Temple's bound for an excited level of BeHe₂H₄¹¹⁺ as a piece of the body-centred cubic lattice

Nuclei 1–7, of charges 1, 1, 2, 4, 2, 1, 1, are fixed at (0,1,1), (1,0,0), (1,0,2), (2,1,1), (3,0,2), (3,2,2) and (4,1,1), in units of 1/√3. An electron in ℝ³, at distances r₁, …, r₇ from them, has H = −½Δ − 1/r₁ − 1/r₂ − 2/r₃ − 4/r₄ − 2/r₅ − 1/r₆ − 1/r₇ in atomic units. We enclose the lowest level E that transforms like x under C₂, about the centroid, from a trial function's mean ⟨H⟩ and variance σ².

Bounds are rounded outwards (lower ones down, upper ones up), and gaps come from the printed numbers. Each basis's ⟨H⟩ and Eckart's numerator are rounded up, and ρ and Eckart's denominator down.

The point group C₂ makes the sites within {1,7}, {2,6} and {3,5} equivalent. The distances, which the sums use unrounded, are
site | to 1 | to 2 | to 3 | to 4 | to 5 | to 6 | to 7 | others' charge/distance, summed
1 | 0 | 1 | 1 | 1.15 | 1.91 | 1.91 | 2.31 | 8.46
2 | 1 | 0 | 1.15 | 1 | 1.63 | 2 | 1.91 | 8.98
3 | 1 | 1.15 | 0 | 1 | 1.15 | 1.63 | 1.91 | 8.73
4 | 1.15 | 1 | 1 | 0 | 1 | 1 | 1.15 | 7.73

All trial functions below have E's symmetry. If ρ is at most the next level of that symmetry, then ⟨(H−E)(H−ρ)⟩ ≥ 0, so E ≥ ⟨H⟩ − σ²/(ρ − ⟨H⟩) once ⟨H⟩ < ρ. Birman–Schwinger with N Sturmian shells on each of the 7 sites and a bounded tail certifies these floors under the first three such levels:
N | lowest | second | third | time
2 | −14.3 | −12.0 | −11.4 | 20 ms
4 | −10.5 | −9.01 | −7.93 | 30 ms
6 | −10.3 | −8.86 | −7.45 | 90 ms
8 | −10.2 | −8.84 | −7.38 | 0.5 s
10 | −10.18 | −8.834 | −7.354 | 2.6 s
So take ρ = −8.84.

As a first trial function u, add up
e^(−0.8rᵢ²) + 3e^(−4rᵢ²) for i = 1, and its negative for i = 7;
e^(−0.8rᵢ²) + 3e^(−4rᵢ²) for i = 2, and its negative for i = 6;
3e^(−0.8rᵢ²) + 10e^(−4rᵢ²) + 3e^(−25rᵢ²) for i = 3, and its negative for i = 5.
With T = −½Δ and V = T − H, normalized u has ⟨T⟩ = 3.281, ⟨V⟩ = 12.659, ‖Tu‖² = 26.87, 2⟨Tu,Vu⟩ = 115.30 and ⟨V²⟩ = 184.32. So ⟨H⟩ is in [−9.378, −9.377] and σ² = ‖Hu‖² − ⟨H⟩² ≈ 26.87 − 115.30 + 184.32 − 87.94, from unrounded integrals, is at most 7.95, which gives E ≥ −9.378 − 7.95/0.537 ≥ −24.2.

Now give each site Gaussians with exponents 0.08×2.5ʲ, j = 0–32 for s, 0–16 for p, 0–7 for d and 2–5 for f, and keep their combinations of that symmetry; the interval integrals take 26 s. Temple uses the Ritz vector, and Lehmann's bound is Temple's maximized over the basis, which grows in j or in angular momentum, whichever gives the smaller σ². The split is the percentage of σ² within 0.04 of a site, from 0.04 to 0.4, and beyond 0.4 (uncertified).
basis | size | ⟨H⟩ | σ² ≤ | split | Temple | Lehmann | its gap/(−E)
s, j≤4 | 15 | −9.519 | 9.53 | 27/46/27 | −23.56 | −22.26 | 125%
sp, j≤4 | 70 | −10.06 | 5.63 | 36/54/10 | −14.7 | −13.4 | 33%
sp, j≤7 | 112 | −10.14 | 2.68 | 79/14/7 | −12.3 | −11.5 | 13%
sp, j≤11 | 168 | −10.151 | 0.709 | 65/11/24 | −10.70 | −10.59 | 4.3%
sp, j≤16 | 238 | −10.151 | 0.309 | 19/26/55 | −10.39 | −10.34 | 1.9%
spd, j≤16 | 374 | −10.1627 | 0.0527 | 86/3/11 | −10.203 | −10.198 | 0.35%
spd, j≤21 | 389 | −10.16279 | 0.0125 | 39/15/46 | −10.1723 | −10.1712 | 0.083%
spdf, j≤21 | 489 | −10.16298 | 0.00521 | 89/3/8 | −10.1670 | −10.1667 | 0.037%
spdf, j≤26 | 504 | −10.162989 | 0.00108 | 45/16/39 | −10.16381 | −10.16371 | 0.0071%
spdf, j≤32 | 522 | −10.162989 | 0.000638 | 7/27/66 | −10.16348 | −10.16339 | 0.0039%
In the last row Temple's bound is 0.000638/1.32 ≈ 0.00048 under ⟨H⟩, and beats the Sturmian floor −10.18.

Raising the top exponent from 1.8×10⁷ to 1.8×10⁹ divides σ² by 4.8 and lifts Temple's bound by 0.0032, while the unrounded ⟨H⟩ moves by less than 10⁻⁹. A missing cusp costs variance in proportion to (charge × ψ)² at the site. The best ψ has |ψ| = 0.41 at {1,7}, |ψ| = 0.37 at {2,6}, |ψ| = 1.1 at {3,5} and |ψ| < 0.0001 at {4}, which, counting every site, predicts shares of 3%, 3%, 94% and <1%; within 0.04 of the sites, the row spdf, j≤21 has 3%, 3%, 94% and <1%. In the row sp, j≤7, Lehmann's vector cuts Temple's error, measured from −10.162989, 1.6-fold although only 80% of it is the wanted state; 16% is the last row's second Ritz state, at −8.83.

Leaving out some of the 522 functions moves the two unrounded bounds as follows:
left out | ⟨H⟩ rises by | Lehmann falls by
j>11 | 8.6×10⁻⁶ | 0.19
exponents up to 0.2 | 4.1×10⁻⁷ | 7.4×10⁻⁶
p | 0.023 | 0.45
d | 0.0061 | 0.090
f | 0.00020 | 0.0044
those on {1,7} | 0.0051 | 0.14
those on {2,6} | 0.0041 | 0.0091
those on {3,5} | 0.11 | 0.61
those on {4} | 0.016 | 0.37

The second level's floor from N = 2, −12.0, is under E itself and can't serve as ρ. With ρ = −9.01 from N = 4, Temple's last gap would be 0.00055 in place of 0.00048. Lehmann's method with two levels under ρ = −7.36 gives E ≥ −10.16318. Its floor for the second level of this symmetry, with the second Ritz value, puts that level in [−8.82998, −8.82934], which is [1.33300, 1.33384] above E. By Eckart's inequality, at most (⟨H⟩ − E)/(ρ − E) ≤ 0.00020/1.32 ≤ 0.00016 of the last Ritz vector's squared norm lies outside the true state. Altogether −10.16318 ≤ E ≤ −10.162989.